Is there a gap in a qubit chain with the moves 001 ↔ 010 and 011 ↔ 110?

Each site of an infinite chain has the states |0⟩, |1⟩, and H = Σhᵢ, where hᵢ acts on 3 consecutive sites as P₁ + P₂ + 2P₃, with orthogonal projectors on
P₁: 2|001⟩ − |010⟩
P₂: |011⟩ − 2|110⟩
P₃: the span of |100⟩, |101⟩, |111⟩
Bound Δ, the infimum of the positive spectrum over all finite defects and domain walls between zero-energy states.

All bounds are rounded outwards (lower ones down, upper ones up). The percentage width comes from the printed bounds, as does the percentage after “at least”, which is rounded down.

The moves conserve the count N(1). Up to period 3, the repeating pattern on which no term acts is 0.

Upper bounds. H maps a finite defect in such patterns only to other shapes and positions of it, and any positive level among these is at least Δ (z is the Bloch phase per step, tried at ±1). A search of hundreds of defects for low levels gave this example:
- …000 1 000… only hops, in steps of 1. On it 5H = 15 − 2z − 2z⁻¹. At z = 1 this is 11/5.

On 4 sites, h₁+h₂ splits the strings on which it acts into connected classes:
0001 0010 0100: [[4,−2,0], [−2,5,−2], [0,−2,11]]/5, characteristic polynomial 25x³ − 100x² + 111x − 32, eigenvalues 0.451, 1.22, 2.33
0011 0101 0110 1100: [[5,−2,−2,0], [−2,11,0,0], [−2,0,5,−2], [0,0,−2,14]]/5, characteristic polynomial 25x⁴ − 175x³ + 417x² − 385x + 110, eigenvalues 0.517, 1.26, 2.33, 2.89
0111 1101 (and 2 more with this spectrum): [[11,−2], [−2,14]]/5, eigenvalues 2, 3
1000: 2
1111: 4

On 5 sites, h₁+h₂+h₃ has these lowest classes:
00001 00010 00100 01000: [[4,−2,0,0], [−2,5,−2,0], [0,−2,15,−2], [0,0,−2,11]]/5, characteristic polynomial 25x⁴ − 175x³ + 407x² − 361x + 96, eigenvalues 0.462, 1.25, 2.06, 3.23
00011 00101 00110 01001 01010 01100 11000: [[5,−2,−2,0,0,0,0], [−2,15,0,−2,0,0,0], [−2,0,9,0,−2,−2,0], [0,−2,0,15,−2,0,0], [0,0,−2,−2,12,0,0], [0,0,−2,0,0,15,−2], [0,0,0,0,0,−2,14]]/5, eigenvalues 0.743, 1.64, 2.27, 2.56, …
00111 01011 01101 01110 11001 11010: [[15,−2,−2,0,0,0], [−2,12,0,−2,0,0], [−2,0,15,0,−2,0], [0,−2,0,15,0,−2], [0,0,−2,0,18,−2], [0,0,0,−2,−2,15]]/5, eigenvalues 2, 13/5 (×2), 17/5 (×2), 4
01111 11011 11110: [[21,−2,0], [−2,15,−2], [0,−2,24]]/5, characteristic polynomial 25x³ − 300x² + 1171x − 1476, eigenvalues 2.81, 4.30, 4.90
10000: 2
10001 10010 10100: [[14,−2,0], [−2,15,−2], [0,−2,21]]/5, characteristic polynomial 25x³ − 250x² + 811x − 854, eigenvalues 2.45, 3.22, 4.33
10011 10101 10110 11100: [[15,−2,−2,0], [−2,21,0,0], [−2,0,15,−2], [0,0,−2,24]]/5, characteristic polynomial 25x⁴ − 375x³ + 2067x² − 4953x + 4348, eigenvalues 2.52, 3.26, 4.33, 4.89

A short certificate, checked exactly, is M = 0.85{h₁,h₂} + 0.15{h₂,h₃} + {h₁,h₃} + ΣᵢΣ_P aᵢ(P) g(P) Pᵢ ≥ 0, where h = Σg(P) P:
projector | g | a₁, a₂, a₃ | g − Σa
P₁ | 1 | −1.9, 1, 0.03 | 1.87
P₂ | 1 | −2.65, −0.4, 2.18 | 1.87
P₃ | 2 | 0.01, 0, 0.12 | 1.87
The anticommutators have total weight 1 at each distance up to 2, as in H², and farther terms commute and have products ≥ 0. So the translates of M add up to at most H² − 1.87H, and Δ ≥ 1.87.

Lower bounds. Let εₘ be the least nonzero level of m consecutive terms with open ends. Terms more than 2 apart commute, so their products are ≥ 0, and ‖h‖ ≤ 2. Squaring the block and adding its translates, as Knabe did, then gives Δ ≥ (mεₘ − 2² × 2)/(m − 2), which no length below makes positive. More flexibly, a semidefinite program makes Σᵢⱼhᵢhⱼ/(m − |i − j|) − γΣhᵢ/m + Y⊗1 − 1⊗Y ≥ 0 on the block, where Y acts on the excited states of m − 1 terms, within each class of strings that they connect. Over all translates Y cancels and only distant products are missing, so H² ≥ γH and Δ ≥ γ.
m | largest matrix | εₘ ≥ | in the class of | unknowns in Y | γ | seconds
3 | 7 | 0.4616 | 00001 | 27 | 1.96 | 0.04
4 | 13 | 0.4619 | 000001 | 86 | 2.19999 | 0.05
5 | 24 | 0.4619 | 0000001 | – | not run | 0.01
6 | 46 | 0.4619 | 00000001 | – | not run | 0.01
7 | 86 | 0.4619 | 000000001 | – | not run | 0.03
8 | 166 | 0.4619 | 0000000001 | – | not run | 0.06
9 | 314 | 0.4619 | 00000000001 | – | not run | 0.2

What mattered at m = 4. Each version of that inequality is limited by a worst block state (uncertified), whose products at distance 0, 1, … add up to about the best γ, in units of its energy. With Y = 0 it has ≈0, 1, 60, 39% of its energy on successive terms, whereas Y forces equal shares.
version | % of its energy in the leading parts of h | products by distance | γ
Y = 0 | P₁: 96, P₃: 4 | 1.037, −0.832, 0.105, ≈0 | 0.309
no products beyond distance 2 | P₃: 68, P₁: 25, P₂: 7 | 1.680, 0.334, −0.047 | 1.96
full | P₃: 91, P₁: 9 | 1.909, −0.436, 0.727, ≈0 | 2.19999

So 2.19999 ≤ Δ ≤ 11/5, a width of under 0.001% of the upper bound. The level ε₉ ≤ 0.4620, with ≈0, ≈0, ≈0, ≈0, ≈0, ≈0, 2, 60, 38% of its energy on successive terms, lies at least 78% below Δ: the ends put it inside the bulk gap.